Ground-state bootstrap of a Kerr oscillator and one linear mode with two-photon driving

Bosonic modes a and b have, with no cut-off on the number of quanta,
  H = a†²a² − 2a†a + (a†² + a²) + b†b + 0.25(a†b† + ab) − 0.25(a†b†a + a†ab).
Bound its lowest eigenvalue E₀ on both sides.

Bounds, including derived ones, are rounded outwards (lower ones down, upper ones up). Widths and growth factors come from the printed numbers, and keep two significant digits.

Means are taken in a ground state, averaged over complex conjugation, so they are real. The equations of motion are
  [a, H] = 2a†a² − 0.25b†a − 0.25ab + 2a† − 2a + 0.25b†
  [b, H] = −0.25a†a + 0.25a† + b
Stationarity, ⟨[O, H]⟩ = 0, gives
  O = a: 2⟨a†a²⟩ − 0.25⟨ab⟩ − 0.25⟨b†a⟩ + 0.25⟨b⟩ = 0
  O = b: −0.25⟨a†a⟩ + 0.25⟨a⟩ + ⟨b⟩ = 0
  O = a²: 4⟨a†a³⟩ − 0.5⟨a²b⟩ − 0.5⟨b†a²⟩ − 2⟨a²⟩ + 4⟨a†a⟩ + 0.5⟨b†a⟩ + 2 = 0
  O = a†b: −2⟨a†b†a²⟩ − 0.25⟨a†a²⟩ + 0.25⟨b†ab⟩ + 0.25⟨b†²a⟩ + 0.25⟨a²⟩ − 2⟨ab⟩ + 3⟨b†a⟩ − 0.25⟨b²⟩ = 0
  O = ab: 2⟨a†a²b⟩ − 0.25⟨a†a²⟩ − 0.25⟨ab²⟩ − 0.25⟨b†ab⟩ + 0.25⟨a†a⟩ − ⟨ab⟩ + 2⟨b†a⟩ + 0.25⟨b†b⟩ − 0.25⟨a⟩ + 0.25 = 0
No operator lowers the ground energy, so ⟨O†[H, O]⟩ ≥ 0:
  O = a: −2⟨a†²a²⟩ + 0.5⟨a†ab⟩ − 2⟨a²⟩ + 2⟨a†a⟩ − 0.25⟨ab⟩ ≥ 0
  O = a†: 2⟨a†²a²⟩ − 0.5⟨a†ab⟩ + 2⟨a²⟩ + 2⟨a†a⟩ + 0.25⟨ab⟩ − 0.5⟨b⟩ − 2 ≥ 0
  O = b: 0.25⟨a†ab⟩ − 0.25⟨ab⟩ − ⟨b†b⟩ ≥ 0
  O = b†: −0.25⟨a†ab⟩ + 0.25⟨ab⟩ + ⟨b†b⟩ + 1 ≥ 0
  O = a†a: −4⟨a²⟩ − 0.25⟨ab⟩ ≥ 0
  O = a†b: 2⟨a†²b†a²b⟩ + 0.25⟨a†²a²b⟩ − 0.5⟨a†b†ab²⟩ − 0.25⟨a†a²b⟩ + 2⟨b†a²b⟩ + ⟨a†b†ab⟩ + 0.25⟨b†ab²⟩ + 0.5⟨a†ab⟩ − 0.5⟨b†b²⟩ − 0.5⟨ab⟩ − 3⟨b†b⟩ ≥ 0

For a short certificate, H equals −5.9 + v†Gv, where the positive pivots of G's Gaussian elimination show that it is a sum of squares:
  v = (a², b, a†a, a, a†, 1), G = [0.458, 0, 0, 0.0452, 0, 0.996; 0, 1, −0.25, 0, 0.25, 0; 0, −0.25, 0.542, 0.007, −0.0522, −1.31; 0.0452, 0, 0.007, 0.011, 0.004, 0.08; 0, 0.25, −0.0522, 0.004, 0.067, −0.0278; 0.996, 0, −1.31, 0.08, −0.0278, 5.833], pivots ≈ 0.46, 1.0, 0.48, 0.0064, 0.0020, 0.088
So E₀ ≥ −5.9.

By themselves, squares O†O with O above weight 2 add nothing, since their leading terms can't cancel. They count in the rows that impose both ⟨O†O⟩ ≥ 0 and ⟨O†[H, O]⟩ ≥ 0. The weights are 1 for a and 2 for b. The table has the least and greatest ⟨H⟩ that the constraints allow, for all O up to a weight, from exactly checked semidefinite duals. The width between them is relative to 0.341, the best upper bound's gain over the best coherent state, whose energy is about −4.406.

constraints | free moments | lower | upper | width | seconds
squares only | 16 | −5.053 | none | — | 0.02
both, weight 2 | 14 | −5.053 | −1.617 | 10 | 0.05
both, weight 3 | 35 | −5.053 | −1.617 | 10 | 0.4
both, weight 4 | 60 | −4.74706 | −4.720 | 0.079 | 0.9
both, weight 5 | 105 | −4.7468169 | −4.727 | 0.058 | 15
both, weight 6 | 154 | −4.746811880 | −4.746811857 | 6.7×10⁻⁸ | 39

A trial state with 30 oscillator states a mode gives E₀ ≤ −4.746811879. With constraints left out at weight 5, each bound's distance from the opposite end of the best interval, [−4.746811880, −4.746811879], grows by the factor in brackets:

restriction | lower | upper
O above weight 2 only annihilates | −5.053 (×61000) | −1.617 (×160)
O above weight 2 has at most one creation operator | −4.7519 (×1000) | −4.672 (×3.8)
no O above weight 2 mixes modes | −4.787 (×8000) | −4.379 (×19)
⟨O†[H, O]⟩ ≥ 0 only to weight 4, stationarity kept | −4.746886 (×15) | −4.724 (×1.2)
⟨O†O⟩ only to weight 4 | −4.746846 (×6.8) | −4.726 (×1.1)

With ⟨H⟩ at most the trial state's energy, the constraints bound other means, beside uncertified values.

mean of | certified at weight 5 | an optimum with squares only
a†a | [2.39110, 2.39114] | 2.42
b†b | [0.52124, 0.52127] | 0.60
a†²a² | [4.66732, 4.66742] | 4.43
a† + a | [−0.14653, −0.14648] | −0.10
a†² + a² | [−4.06319, −4.06315] | −4.03
a†b + b†a | [1.01806, 1.01810] | 0.94
a†b† + ab | [−1.28555, −1.28549] | −1.79
a†b†ab | [1.35421, 1.35429] | not fixed

The best coherent state, rounded to a = 1.5i and b = 0.6 + 0.4i, gives E₀ ≤ −4.392. The ratio ⟨a†²a²⟩/⟨a†a⟩² is in [0.8163, 0.8164], so the number distribution is narrower than Poisson's. The covariance of a†a and b†b is positive, in [0.10778, 0.10796].